Delsarte–Yudin bounds for 110 particles on the sphere S³ with the long-range repulsion −√r

N = 110 classical particles lie on the unit sphere in ℝ⁴, and r is the chord between two. The energy E sums −√r over all 5995 pairs, and E₀ is its minimum.

Bounds are rounded outwards (lower ones down, upper ones up). Gaps come from the printed bounds, and shares of the gap are rounded so that they add up.

With t = x·y = 1 − r²/2, a pair has f(t) = −(2 − 2t)^(1/4). The zonal polynomials of S³ are P₁ = t, P₂ = (4t² − 1)/3, P₃ = 2t³ − t, P₄ = (16t⁴ − 12t² + 1)/5, P₅ = (16t⁵ − 16t³ + 3t)/3, P₆ = (64t⁶ − 80t⁴ + 24t² − 1)/7, … By the addition theorem, each structure factor S_k = 1 + (1/55) Σ_pairs P_k(t) is a sum of squares. For h = Σ c_k P_k,
E = 6050 c₀ − 55 h(1) + Σ_pairs (f − h) + 55 Σ_(k≥1) c_k S_k,
so E₀ ≥ 6050 c₀ − 55 h(1) if h ≤ f and c₁, c₂, … ≥ 0.

Where should h touch f? The uniform moments are ⟨t^j⟩ = 0, 1/4, 0, 1/8, 0, 5/64, 0, 7/128, 0, … If S₁ to S_m vanished, a particle's 109 partners would have Σ t^j = 110⟨t^j⟩ − 1 = −1, 53/2, −1, 51/4, −1, 243/32, −1, 321/64, −1, … up to j = m. Rule m, the Gauss or Radau quadrature for these sums, puts w partners at each root t of a polynomial. As f's derivatives are nonnegative, its Hermite interpolant there is an h ≤ f. Each has c_k ≥ 0, and proves E₀ ≥ 55 Σ w f. The last column is the rule's own 1 + Σ w P_(m+1)(t), which no real configuration can make negative. The table skips some m, and its entries are calculated from the unrounded t and w.
m | polynomial | t (w) | f(t) | lower bound | S_(m+1)
1 | 109t + 1 | −0.009 (109) | −1.192 | −7146 | −35
2 | (t + 1)(72t − 17) | −1 (21.63), 0.236 (87.37) | −1.414, −1.112 | −7024.9 | −39
3 | 70t² + 2t − 17 | −0.507 (53.93), 0.479 (55.07) | −1.318, −1.010 | −6969.1 | −20
4 | (t + 1)(102t² − 30t − 17) | −1 (7.65), −0.287 (60.18), 0.581 (41.17) | −1.414, −1.267, −0.9568 | −6954.0 | −22
5 | 96t³ + 6t² − 46t − 1 | −0.714 (26.65), −0.022 (53.84), 0.673 (28.52) | −1.361, −1.196, −0.8994 | −6945.03 | −13
7 | 128t⁴ + 16t³ − 90t² − 6t + 7 | −0.816 (14.43), −0.333 (38.12), 0.265 (39.22), 0.758 (17.22) | −1.380, −1.278, −1.101, −0.8338 | −6939.88 | −8.4
8 | (t + 1)(560t⁴ − 128t³ − 336t² + 48t + 21) | −1 (1.86), −0.697 (21.04), −0.199 (37.79), 0.347 (33.7), 0.778 (14.61) | −1.414, −1.357, −1.244, −1.069, −0.8159 | −6939.164 | −7.5
9 | 880t⁵ + 240t⁴ − 784t³ − 144t² + 129t + 9 | −0.876 (8.21), −0.535 (25), −0.067 (34.57), 0.413 (28.42), 0.792 (12.8) | −1.392, −1.324, −1.209, −1.041, −0.8031 | −6938.820 | −3.5
10 | (t + 1)(3840t⁵ + 80t⁴ − 3200t³ − 48t² + 480t + 3) | −1 (0.96), −0.801 (11.87), −0.448 (25.7), −0.006 (32.09), 0.438 (26.13), 0.796 (12.24) | −1.414, −1.378, −1.305, −1.191, −1.030, −0.7992 | −6938.7449 | 0.53
At m = 11, 608t⁶ + 672t⁵ − 480t⁴ − 560t³ + 60t² + 84t + 1 has a root outside (−1, 1). Rule 10 has S₁₂ = 11, S₁₃ = −0.61, S₁₄ = −4.0, S₁₅ = 0.27, S₁₆ = 1.7.

For an explicit h of degree 5, round the nodes to −0.7, −0.7, 0, 0, 0.7, 0.7 (doubled where h is tangent). Calculated unrounded and shown to 6 decimals, f's divided differences are
order 0: −1.357906, −1.357906, −1.189207, −1.189207, −0.880112, −0.880112
order 1: 0.199692, 0.240999, 0.297302, 0.441565, 0.733426
order 2: 0.059009, 0.080433, 0.20609, 0.416945
order 3: 0.030606, 0.089755, 0.301222
order 4: 0.042249, 0.151048
order 5: 0.077713
h = −1.357906 + 0.199692(t + 0.7) + 0.059009(t + 0.7)² + 0.030606(t + 0.7)²t + 0.042249(t + 0.7)²t² + 0.077713(t + 0.7)²t²(t − 0.7)
= −1.189207 + 0.297302t + 0.095904t² + 0.051675t³ + 0.096648t⁴ + 0.077713t⁵
= −1.15315 + 0.347425 P₁ + 0.126293 P₂ + 0.064694 P₃ + 0.030203 P₄ + 0.014571 P₅.
Here f − h = (t + 0.7)²t²(t − 0.7)² f⁽⁶⁾(ξ)/720 ≥ 0, h(1) = −0.569964 and E₀ ≥ −6945.3.

Rule 10 violates S₁₃ ≥ 0. Linear programs go further, with h ≤ f proved in interval arithmetic.
degree | k > 10 held at S_k ≈ 0 | nearest shells t (w) with w ≥ 0.01, uncertified | lower bound | next S_k ≤ −0.002 (k ≤ 30) | seconds
13 | 13 | −0.005 (32.01), 0.438 (26.09), 0.796 (12.23) | −6938.7442 | S₁₄ = −4.6 | 0.04
14 | 13, 14 | 0.037 (27.15), 0.446 (25.07), 0.797 (12.1) | −6938.7327 | S₁₅ = −3.0 | 0.04
15 | 13, 14, 15 | 0.095 (20.23), 0.454 (23.93), 0.798 (11.99) | −6938.7247 | S₁₆ = −3.8 | 0.04
16 | 13, 14, 15, 16 | 0.192 (13.75), 0.467 (21.71), 0.798 (11.86) | −6938.7159 | S₁₇ = −2.9 | 0.06
30 | 13, 14, 15, 16, 17, 18, 21, 22, 25, 26, 27, 28 | 0.293 (12.75), 0.486 (17.79), 0.799 (11.72) | −6938.7088 | – | 0.09

The best of 715 numerical descents has, numerically, 57 kinds of site, with t from −1 to 0.841. Its verified energy gives −6938.7088 ≤ E₀ ≤ −6938.6488. Random positions average −6897.96, so the correlation energy (the amount that the upper bound saves) is 40.69. Relative to the correlation energy, the gap is 510% at degree 1, 212% at 2, 75% at 3, 38% at 4, 16% at 5, 3.0% at 7, 1.3% at 8, 0.42% at 9, 0.24% at 10, 0.23% at 13, 0.21% at 14, 0.19% at 15, 0.16% at 16 and 0.15% at 30.

Of the remaining gap of 0.0600, Σ (f − h) supplies 48.5% (all shares are uncertified, and from unrounded values). Here the trial's pairs are assigned to the relaxed optimum's nearest shell in t, for the first 7 of 12:
r | partners, relaxed | partners, trial | share of gap
0.634 | 11.7 | 12 | 45.1%
1.013 | 17.8 | 18.47 | 3.0%
1.189 | 12.8 | 12.71 | 0.4%
1.424 | 22.8 | 17.56 | under 0.1%
1.506 | 4.97 | 11.07 | under 0.1%
1.629 | 10.6 | 9.67 | under 0.1%
1.742 | 14.8 | 11.76 | under 0.1%
The S_k supply 51.5%, with 15.1% from those that the next table leaves out. Forbidding P_k at degree 30 adds the last column to the relative gap. A 0 means zero within the solvers' tolerance.
k | c_k | relaxed S_k | trial S_k | share of gap | loss
1 | 0.3516 | 0 | 9.0×10⁻¹⁰ | under 0.1% | 2500%
2 | 0.135 | 0 | 1.7×10⁻⁵ | 0.2% | 418%
8 | 0.00468 | 0 | 0.015 | 6.3% | 2.6%
9 | 0.00187 | 0 | 0.079 | 13.5% | 0.87%
10 | 0.000476 | 0 | 0.20 | 8.8% | 0.073%
11 | 0 | 3.0 | 3.5 | 0% | 0
12 | 0 | 6.1 | 4.5 | 0% | 0
13 | 0.000147 | 0 | 0.57 | 7.6% | 0.025%

No slack term can exceed the gap, so a ground state has every r ≥ 0.23 (by interval bounds on the last f − h; the trial's least is 0.564) and S₁ ≤ 0.0600/(55c₁) ≤ 0.0032, or |Σx| ≤ 0.60.